Cutting a 2×6 ladder into fragments: lower bounds in the Hubbard model

The 12 sites have one orbital each, and the 16 bonds are 1–2–3–4–5–6, 7–8–9–10–11–12, 1–7, 2–8, 3–9, 4–10, 5–11 and 6–12. The Hamiltonian is H = −t Σ hᵢⱼ + U Σ nᵢ↑nᵢ↓, where hᵢⱼ = Σσ (c†ᵢσ cⱼσ + h.c.) hops along a bond. Here t = 1 and U = 12, so energies are in units of t.

We bound E₀, the lowest energy of this finite lattice model with 11 electrons, using interacting pieces of at most six sites.

Bounds are rounded outwards (lower ones down, upper ones up, after a tiny safety margin that can shift even round values). Gaps and percentages come from the printed numbers.

From above, the best determinant found, with Sᶻ = 3/2, gives −3.871 and a Lanczos vector of spin 1/2 over 731,808 determinants gives E₀ ≤ −5.084, with a hopping energy of −7.53. For a lower bound, put xᵢ = nᵢ − 1 and qᵢ = xᵢ²/2. Since Σxᵢ = −1, the on-site terms equal 12Σqᵢ − 6, and any multiple μ(Σxᵢ + 1) can be subtracted. If H is cut into pieces, E₀ is at least the sum of their lowest eigenvalues, each taken over all electron numbers N and spins S (Anderson's bound).

Start with the bonds. Each term is shared equally among those of the 16 pieces that contain it. Here μ = −5.4, which leaves a constant of −0.6. Like pieces share a row.

piece | how many | N, S | energy ≥
−h₁₂ + 6q₁ + 4q₂ + 2.7x₁ + 1.8x₂ | 4 | 1, 1/2 | −0.752
−h₁₇ + 6(q₁ + q₇) + 2.7(x₁ + x₇) | 2 | 1, 1/2 | −0.701
−h₂₃ + 4(q₂ + q₃) + 1.8(x₂ + x₃) | 10 | 2, 0 | −0.829

So E₀ ≥ −0.6 − 4×0.752 − 2×0.701 − 10×0.829 = −13.300. The pieces' ground states disagree: ⟨q₂⟩ is 0.073 in {2, 3} but 0.262 in {1, 2} (the symmetry-averaged trial state has 0.054). Moving a little of a term to the piece where it contributes the higher energy raises the sum.

The next table tunes the shares, then adds a free-electron piece that spans the whole graph (its minimum is −Σ|one-electron levels|), and then lets overlapping pieces trade terms Sᵢ·Sⱼ, xᵢxⱼ and longer hops that cancel in the sum. Each entry has its own tuned μ. A piece that lies inside a larger one is dropped.

pieces | how many | sites in each | equal | tuned | free piece | trades | gap/hopping energy | seconds
bonds | 16 | 2 | −13.15 | −13.01 | −11.75 | −11.75 | 89% | 0.4
stars (a site and its neighbours) | 12 | 3–4 | −8.23 | −7.39 | −7.39 | −7.32 | 30% | 0.5
connected triples | 28 | 3 | −9.46 | −8.93 | −8.93 | −8.79 | 49% | 1.0
squares | 5 | 4 | −7.41 | −7.35 | −7.35 | −7.34 | 30% | 0.5
connected sets of four | 43 | 4 | −8.78 | −6.80 | −6.80 | −6.54 | 19% | 4.0
fused squares (joined in pairs where they share a bond) | 4 | 6 | −6.06 | −5.73 | −5.73 | −5.72 | 8.4% | 6.0
bonds with all their neighbours | 10 | 6 | −6.96 | −5.73 | −5.73 | −5.70 | 8.2% | 21

For the bonds with all their neighbours, the three steps remove 66%, 0% and 2% of the equal shares' gap.

Here is a whole certificate on the bonds with all their neighbours, with the shares from the column “tuned” rounded. Here μ = −4.29, which leaves a constant of −1.71. Copies are images under the symmetries of H. A piece's slack is its mean in the symmetry-averaged trial state less its bound.

piece | copies | N, S | energy ≥ | slack
0.01(q₂ + q₃ + q₄) | 4 | 3, 1/2 or 3, 3/2 | −0.001 | 0.003
−(h₁₂ + h₁₇ + h₇₈) − 0.63(h₂₃ + h₈₉) − 0.87h₂₈ − 0.22h₃₉ + 12(q₁ + q₇) + 9.81(q₂ + q₈) + 3.45(q₃ + q₉) + 4.29(x₁ + x₇) + 3.58(x₂ + x₈) + 1.3(x₃ + x₉) | 2 | 5, 1/2 | −1.293 | 0.090
−0.12(h₂₃ + h₄₅) − 0.27h₃₄ − 0.11(h₃₉ + h₄,₁₀) − 0.07h₉,₁₀ + 0.61(q₂ + q₅) + 2.18(q₃ + q₄) + 0.6(q₉ + q₁₀) + 0.21(x₂ + x₅) + 0.74(x₃ + x₄) + 0.22(x₉ + x₁₀) | 2 | 5, 1/2 | −0.226 | 0.088
−0.25(h₂₃ + h₈₉) − 0.13h₂₈ − 0.33(h₃₄ + h₉,₁₀) − 0.36h₃₉ − 0.2h₄,₁₀ + 1.57(q₂ + q₈) + 3.56(q₃ + q₉) + 2.19(q₄ + q₁₀) + 0.5(x₂ + x₈) + 1.24(x₃ + x₉) + 0.79(x₄ + x₁₀) | 2 | 6, 0 | −0.499 | 0.149

So E₀ ≥ −1.71 − 4×0.001 − 2×1.293 − 2×0.226 − 2×0.499 = −5.750. The slacks of all copies add up to 0.666, which is this certificate's gap, and 45% of that lies in the piece on {2, 3, 4, 8, 9, 10} and its image. The best entry in the table of all the cuts gives −5.70 ≤ E₀ ≤ −5.084.